Local-energy lower bounds in the M = 0⁺ sector of charges −2, −1, +2 with masses 6, 1, ∞ in a plane

Particles 1, 2 and 3 have charges −2, −1, +2 and masses 6, 1, ∞, and move in a continuous plane, with 1/r potentials. With ħ = 1,
H = p₁²/12 + p₂²/2 − 4/r₁ − 2/r₂ + 2/r₁₂,
where r₁ and r₂ are measured from particle 3.
The M = 0⁺ sector has angular momentum 0 and even parity under reflection. Its continuum starts at E∞ = −192, the 1s energy of the pair (1, 3). Bound the bottom E₁ of its spectrum from below without knowing any higher level, with gaps relative to |E∞|.

Bounds are rounded outwards (lower ones down, upper ones up). Gaps come from the printed numbers, as does the final percentage, which is rounded up.

Barta's inequality. Take φ = exp(−S), which needn't be normalizable. Writing ψ = φf gives ⟨H⟩ = ∫ |φ|² Σᵢ|∇ᵢf|²/(2mᵢ) + ⟨Hφ/φ⟩, so E₁ is at least the infimum of the local energy Hφ/φ = V + Σᵢ(ΔᵢS − |∇ᵢS|²)/(2mᵢ). The poles of the potential V cancel if S's slope in each distance is exactly that pair's reduced mass times its attraction, divided by ½ (in a plane), here 6 × 4/0.5, 1 × 2/0.5 and −(6/7) × 2/0.5. That gives S₀ = 48r₁ + 4r₂ − (24/7)r₁₂ and, with θᵢ the angle at particle i,
Hφ/φ = −1448/7 + (192/7) cos θ₁ + (96/7) cos θ₂.
This is least on a straight line, since a stationary triangle would need all three cosines' coefficients to share a strict sign. With particle 1, 2 or 3 in the middle it is −1544/7, −1352/7 or −1160/7, so E₁ ≥ −1544/7. Dropping the repulsion gives −200, which is better. From above, 111 Hylleraas terms reach only −191.99963, so the bound is E₁ ≤ E∞ ≤ −192.0000.

Cubic corrections. Take S = S₀ + P/(ℓ² + r₁² + r₂²) with ℓ = 0.05, where the cubic P leaves those slopes unchanged wherever two particles meet. Hφ/φ is concave in P, so the best P solves a convex problem. Its terms were dropped one at a time, always the one least missed on a sample of triangles. The table admits them in the reverse order, and gives the best bound so far:
term added | E₁ ≥ | gap/|E∞|
r₂(r₁² − r₁₂²) | −1544/7 | 0.15
r₁₂² | −214.4 | 0.12
r₁³ | −195.1 | 0.016
r₂³ | −195 | 0.016
[r₁r₂(r₁ + r₂ − r₁₂) + r₁₂(r₁² + r₂²)/2] | −193.56 | 0.0081
r₁(r₂² − r₁₂²) | −193.55 | 0.0081
r₁₂³ | −192.694 | 0.0036
r₂² | −192.534 | 0.0028
r₁² | −192.388 | 0.0020
r₁₂(r₁² − r₂²) | −192.384 | 0.0020
With all the terms, ℓ = 0.03 gives −192.571, ℓ = 0.1 gives −192.703 and ℓ = 0.3 gives −195.82.

Certificates. Clearing denominators turns Hφ/φ − E into a polynomial of degree 11, and its Bernstein coefficients are checked to be nonnegative on boxes of size and shape that cover all triangles, however large. With P's coefficients rounded, which can cost a little,
P = 0.0448r₁₂² − 4.39r₁³ − 1.68r₂(r₁² − r₁₂²) proves E₁ ≥ −195.1;
P = 0.03259r₁₂² − 4.357r₁³ − 2.466r₂³ − 1.387r₁₂³ − 1.221r₁(r₂² − r₁₂²) − 3.145r₂(r₁² − r₁₂²) + 2.592[r₁r₂(r₁ + r₂ − r₁₂) + r₁₂(r₁² + r₂²)/2] proves E₁ ≥ −192.703. On a few triangles, the local energy of S₀ compares as follows with that for the last P, whose three parts use the unrounded slopes:
r₁, r₂, r₁₂ | Hφ/φ for S₀ | S's three slopes | V | terms linear in S | quadratic term | Hφ/φ
0.02, 0.04, 0.02 | −220.57 | 47.2, 2.65, −2.06 | −150.000 | 179.393 | −202.175 | −172.782
0.02, 0.04, 0.04 | −188.00 | 47.0, 3.12, −1.54 | −200.00 | 202.43 | −182.88 | −180.45
0.02, 0.1, 0.12 | −165.71 | 47.5, 2.07, −0.519 | −203.33333 | 196.31677 | −185.23142 | −192.24798
0.04, 0.02, 0.02 | −193.14 | 44.6, 4.15, −2.40 | −100.00 | 124.61 | −169.54 | −144.93
0.04, 0.2, 0.2 | −190.67 | 47.5, 1.27, −0.00659 | −100.000 | 99.127 | −189.213 | −190.086
0.06, 0.08, 0.1 | −179.43 | 44.8, 3.62, −0.997 | −71.6667 | 58.6743 | −166.7909 | −179.7833
0.08, 0.1, 0.02 | −220.57 | 45.5, 3.30, −2.55 | 30.00 | −4.90 | −192.61 | −167.51
0.1, 0.04, 0.08 | −185.77 | 43.1, 5.32, −1.80 | −65.00 | 84.07 | −161.77 | −142.70

What holds the cubic bound down at ℓ = 0.05. The dual optimum (uncertified) is a distribution over the triangles where Hφ/φ is least. Each row merges nearby triangles and shows the heaviest:
weight | r₁, r₂, r₁₂
89% | ≈ 0, 33.8, 33.8 (flat)
7% | 0.0219, 0.0840, 0.0965
2% | ≈ 0, 0.0703, 0.0703 (flat)
2% | all others

Higher degrees. Take S = S₀ + P/(ℓ² + r₁² + r₂²)ⁿ, with P of degree 2n + 1 and ℓ from a coarse scan:
n | coefficients | ℓ | E₁ ≥ | gap/|E∞| | seconds
1 | 10 | 0.05 | −192.384 | 0.0020 | 0.9
2 | 40 | 0.3 | −192.228 | 0.0012 | 10
3 | 98 | 0.4 | −192.033 | 1.7e-4 | 60
At n = 3 the proof falls short of the optimum on sampled triangles by over 15% of the gap, so these functions may allow a better bound.
So −192.033 ≤ E₁ ≤ −192.0000. That doesn't decide whether particle 2 binds, but any binding is under 0.018% of |E∞|.